The best shape of cluster for the attractive Hubbard model on the CdSO₄ net at n = 1/2

Spin-½ electrons move on an infinite three-dimensional lattice with sites A and B in each cell. Each cell's bonds, with the far end's cell offset in brackets, are of two types:
  α: A–B, B–A(0,0,1)
  β: A–A(1,0,0), B–B(0,1,0)
Each site has four bonds.

  H = −Σ_bonds t T_ij + Σ_sites U d_i,

with T_ij = Σ_σ (c†_iσ c_jσ + h.c.), n_i = n_i↑ + n_i↓ and d_i = n_i↑ n_i↓. Here t = 1 and U = −1. There are n = 1/2 electrons per site, or 1 per cell, and e is the ground-state energy per site.

Which of these clusters of five sites gives the highest lower bound on e? Sites are named by position, so B100 is site B of cell (1,0,0).
  (a) A000 B000 B010 B020 B030
  (b) A001 B100 A101 A201 A301
  (c) A000 B000 B010 B020 A100
  (d) A000 B000 A001 A100 A200
  (e) A000 B000 A001 B010 B020
  (f) A001 A100 B100 A101 A201
  (g) A000 B000 A001 A010 B010
  (h) A000 B000 A001 A100 B100
  (i) A001 B100 A101 B101 A201

Bounds are rounded outwards (lower ones down, upper ones up). Gaps come from the printed numbers.

Averaging a ground state over the lattice's symmetries keeps its energy and gives equivalent terms equal means. All sites are equivalent. So if a cluster operator h has the same total coefficient, for each type of term, as one cell of H − μ Σ n_i, then 2e − μ = ⟨h⟩, which is at least the lowest level λ of h over all sectors of particle number and Sᶻ. Each bound has its own best μ, and a cluster's means refer to a mixture of the lowest states of h with the right density. A cell has two α bonds and two β bonds, so with the sites numbered as listed, equal weights are:
cluster | bonds | shape | weight of a bond (α, β) | of a site
(a) | α 12, β 23 34 45 | path | 2, 2/3 | 2/5
(b) | α 23, β 13 34 45 | tree | 2, 2/3 | 2/5
(c) | α 12, β 15 23 34 | path | 2, 2/3 | 2/5
(d) | α 12 23, β 14 45 | path | 1, 1 | 2/5
(e) | α 12 23, β 24 45 | tree | 1, 1 | 2/5
(f) | α 23 34, β 14 45 | tree | 1, 1 | 2/5
(g) | α 12 23 45, β 25 | tree | 2/3, 2 | 2/5
(h) | α 12 23 45, β 14 | path | 2/3, 2 | 2/5
(i) | α 23 34, β 13 35 | star | 1, 1 | 2/5

Upper bounds come from trial states. Uncorrelated sites, filled at random so as to minimize just the on-site terms, have energy −0.25. A Hartree–Fock state with no appreciable local spins and about equal densities on all sites gives e ≤ −1.3401. Separate rods holding 3/4 of the bonds, in matrix-product states of bond dimension 50, give e ≤ −1.0935. A gap is the distance from a lower bound to −1.3401, relative to the energy −0.25 + 1.3401 = 1.0901 gained over the uncorrelated sites.

Each bound is at its best μ. N lists the particle numbers in one optimal mixture, with uncertified probabilities.
cluster | equal weights | optimized weights | gap | N | seconds
(a) | −2.4632 | −1.9919 | 60% | 2 (0.666), 3 (0.169), 4 (0.165) | 0.2
(b) | −2.4936 | −1.9592 | 57% | 2 (0.61), 3 (0.28), 4 (0.11) | 0.2
(c) | −2.4909 | −1.9718 | 58% | 2 (0.62), 3 (0.26), 4 (0.12) | 0.2
(d) | −2.0668 | −1.9560 | 56% | 2 (0.635), 3 (0.230), 4 (0.135) | 0.2
(e) | −2.1304 | −1.9159 | 53% | 2 (0.60), 3 (0.30), 4 (0.10) | 0.2
(f) | −2.1304 | −1.9159 | 53% | 2 (0.60), 3 (0.30), 4 (0.10) | 0.2
(g) | −2.4724 | −1.9128 | 53% | 2 (0.61), 3 (0.28), 4 (0.10), 5 (0.01) | 0.2
(h) | −2.4909 | −1.9718 | 58% | 2 (0.62), 3 (0.26), 4 (0.12) | 0.2
(i) | −2.1160 | −1.8026 | 42% | 2 (0.700), 3 (0.238), 4 (0.009), 5 (0.010), 6 (0.007), 7 (0.028), 8 (0.008) | 0.2

Cluster (i) is best after optimization, while with equal weights (d) is best. Reweighting helps (g) most, by 0.5596.

The weights of (a), at μ = −3.38, round to
  h = −2 T_12 − 0.79 T_23 − 0.78 T_34 − 0.43 T_45 − 0.18 d_1 − 0.82 d_2 − 0.71 d_3 − 0.42 d_4 + 0.13 d_5 + 1.75 n_1 + 2.64 n_2 + 1.28 n_3 + 0.92 n_4 + 0.17 n_5.
With 0, 1, 2, … electrons the lowest levels are about 0.00, −0.25, −0.603, −0.604, −0.606, −0.03, 0.51, 2.18, 3.61, 7.71, 11.52. The proved minimum gives e ≥ [−0.6058 − 3.38]/2 = −1.9929. A separate certificate, not shown, has less rounded coefficients, and its own minimum over all particle numbers gives −1.9919.

The weights of (g), at μ = −2.53, round to
  h = −1.25(T_12 + T_23)/2 − 0.75 T_45 − 2 T_25 − 1.16 d_2 + 0.02 d_4 − 0.86 d_5 + 2.63 n_2 + 0.28 n_4 + 2.15 n_5.
The levels are about 0.00, −0.59, −1.294, −1.298, −1.301, −1.301, −1.301, −0.37, 0.46, 4.54, 8.12. The proved minimum gives e ≥ [−1.3014 − 2.53]/2 = −1.9157. A separate certificate with less rounded coefficients gives −1.9128.

For (i), at μ = −1.43, h is the sum over rows of the coefficient times the average of the operators.
operators | equal share | mean at equal shares (uncertified) | optimized coefficient, rounded
d_i, total −2:
  d_1, d_5 | 2/5 | 0.08 | 0
  d_2, d_4 | 2/5 | 0.08 | 0
  d_3 | 1/5 | 0.27 | −2
n_i, total 2.86:
  n_1, n_5 | 2/5 | 0.37 | 0
  n_2, n_4 | 2/5 | 0.37 | 0
  n_3 | 1/5 | 1.03 | 2.86
The terms that leave no choice add −2(T_23 + T_34)/2 − 2(T_13 + T_35)/2.
The levels are about 0.00, −1.03, −2.175, −2.175, −2.175, −2.175, −2.175, −2.175, −2.175, 1.24, 3.72. The proved minimum gives e ≥ [−2.1751 − 1.43]/2 ≥ −1.8026. Equal weights let ⟨n_3⟩ exceed ⟨n_2⟩ by 0.66, and the optimum brings both to about 0.50.

The gap 0.4625 of (i) splits among the terms of H by the difference of their uncertified means:
term | coefficient per site | mean in the bound | in the best trial state | part of the gap
T_ij on α bonds | −1 | 0.8619 | 0.6048 | 0.2571
T_ij on β bonds | −1 | 0.8619 | 0.6728 | 0.1891
d_i | −1 | 0.0788 | 0.0625 | 0.0163

Two shapes can share H, each adding its own λ. Pairing (i) with (a), (b), (c), (d), (e), (f), (g) or (h) gains nothing at this precision.

Result: −1.8026 ≤ e ≤ −1.3401, a gap of 42%. The lower bound comes from cluster (i), as worked above.

With U set to zero, the optimized bounds become (a) −1.9205, (b) −1.8907, (c) −1.9031, (d) −1.8873, (e) −1.8478, (f) −1.8478, (g) −1.8442, (h) −1.9031 and (i) −1.7321, so the lead is unchanged.